Seven quantum particles joined as a network of 11 bonds: bounds from springs

Seven distinguishable particles of mass 1 move in the three-dimensional continuum at zero total momentum. They are bonded along 12, 15, 16, 23, 27, 34, 36, 45, 46, 56, 67, and H = Σpᵢ²/2mᵢ + Σ_bonds v(r), with ħ = 1. Bound the ground-state energy E for v = −1/r and v = r.

Bounds are rounded outwards (lower ones down, upper ones up), and the constants in their formulas in the safe direction. Percentages come from the printed numbers.

If the kinetic energy is at least Σap², with each p conjugate to its bond, then E is at least the sum of the lowest levels e(a) of ap² + v. The naive split divides each particle's 1/2m equally among its bonds. Any springs kr²/2 on the bonds give a split that wastes nothing: if their ground state has ⟨r²⟩ = (3/2)D on a bond, then a = kD²/2 and p = Σₗ⟨rₗ·r⟩pₗ/⟨r²⟩ (optimized Hall–Post). In the tables D, a and e are rounded down in turn, and sums count each bond of a row. For k = 1 the normal modes' z = ω² solve (z² − 6z + 7)(z² − 7z + 11)(z² − 9z + 17) = 0, and are 1.59, 2.38, 2.70, 4.41, 4.62, 6.30, so Σω = ΣD ≈ 11.21.
bonds | naive a | D | a
12, 23 | 1/6 + 1/6 = 1/3 | 1.063043 | 0.565030
15, 34 | 1/6 + 1/6 = 1/3 | 1.034138 | 0.534720
16, 36 | 1/6 + 1/10 = 4/15 | 0.951941 | 0.453095
27 | 1/6 + 1/4 = 5/12 | 1.121168 | 0.628508
45 | 1/6 + 1/6 = 1/3 | 1.031618 | 0.532117
46, 56 | 1/6 + 1/10 = 4/15 | 0.937462 | 0.439417
67 | 1/10 + 1/4 = 7/20 | 1.079502 | 0.582662

For v = −1/r, scaling gives e(a) = −0.25/a. The best springs obey k ∝ 1/D^(3/2), solved by iteration (0.06 s) and rounded.
bond | naive e | e at k = 1 | tuned k | D | a | e
12 (×2) | −0.7500 | −0.4425 | 0.68 | 1.2647 | 0.5438 | −0.4598
15 (×2) | −0.7500 | −0.4676 | 0.81 | 1.1277 | 0.5150 | −0.4855
16 (×2) | −0.9375 | −0.5518 | 0.93 | 1.0258 | 0.4893 | −0.5110
27 | −0.6000 | −0.3978 | 0.55 | 1.4545 | 0.5817 | −0.4298
45 | −0.7500 | −0.4699 | 0.83 | 1.1049 | 0.5066 | −0.4935
46 (×2) | −0.9375 | −0.5690 | 1 | 0.9777 | 0.4779 | −0.5232
67 | −0.7143 | −0.4291 | 0.62 | 1.3418 | 0.5581 | −0.4480
Summing over bonds gives E ≥ −8.8143 (naive), −5.3586 (k = 1) and −5.3303 (tuned k). Parabolas α + 0.101 kr²/2 that touch v lie above it, so envelope theory gives Σα + (3/2)Σω ≤ −7.1161 + 14.9393 × √0.101, and E ≤ −2.3683. A Gaussian with variances sD has ⟨H⟩ ≤ 3.7349/s − 8.2204/√s, so E ≤ −4.5232 at s = 0.826. Write it as exp(−ρ²/4s). Any function of this hyperradius ρ sees at most −0.82998∇² − 33.399/ρ in 18 dimensions, the operator that reproduces those terms, so E ≤ −4.6505.
Thus −5.3303 ≤ E ≤ −4.6505. Relative to the best upper bound, the three splits fall short by 90%, 15% and 15%, and the envelope misses by 49%. Tuning the springs closes 4% of the gap left at k = 1.

For v = r, scaling gives e(a) ≥ 2.3381 a^(1/3). The best springs obey k ∝ 1/√D, solved by iteration (0.05 s) and rounded.
bond | naive e | e at k = 1 | tuned k | D | a | e
12 (×2) | 1.621 | 1.93294 | 0.93 | 1.098361 | 0.560974 | 1.92831
15 (×2) | 1.621 | 1.89774 | 0.95 | 1.055181 | 0.528868 | 1.89079
16 (×2) | 1.504 | 1.79580 | 0.99 | 0.965818 | 0.461738 | 1.80715
27 | 1.746 | 2.00278 | 0.9 | 1.174359 | 0.620603 | 1.99434
45 | 1.621 | 1.89466 | 0.95 | 1.050805 | 0.524490 | 1.88556
46 (×2) | 1.504 | 1.77755 | 1 | 0.946908 | 0.448317 | 1.78947
67 | 1.647 | 1.95284 | 0.92 | 1.121210 | 0.578271 | 1.94793
Summing over bonds gives E ≥ 17.514 (naive), 20.65834 (k = 1) and 20.65927 (tuned k). Parabolas α + 0.79 kr²/2 that touch v lie above it, so envelope theory gives Σα + (3/2)Σω ≤ 7.296 + 16.411 × √0.79, and E ≤ 21.883. A Gaussian with variances sD has ⟨H⟩ ≤ 4.1028/s + 17.921 √s, so E ≤ 20.720 at s = 0.594. Functions of its hyperradius see at most −0.91174∇² + 4.2831 ρ in 18 dimensions, so E ≤ 20.707.
Thus 20.65927 ≤ E ≤ 20.707. Relative to the best upper bound, the three splits fall short by 15%, 0.23% and 0.23%, and the envelope misses by 5.7%. Tuning the springs closes 2% of the gap left at k = 1.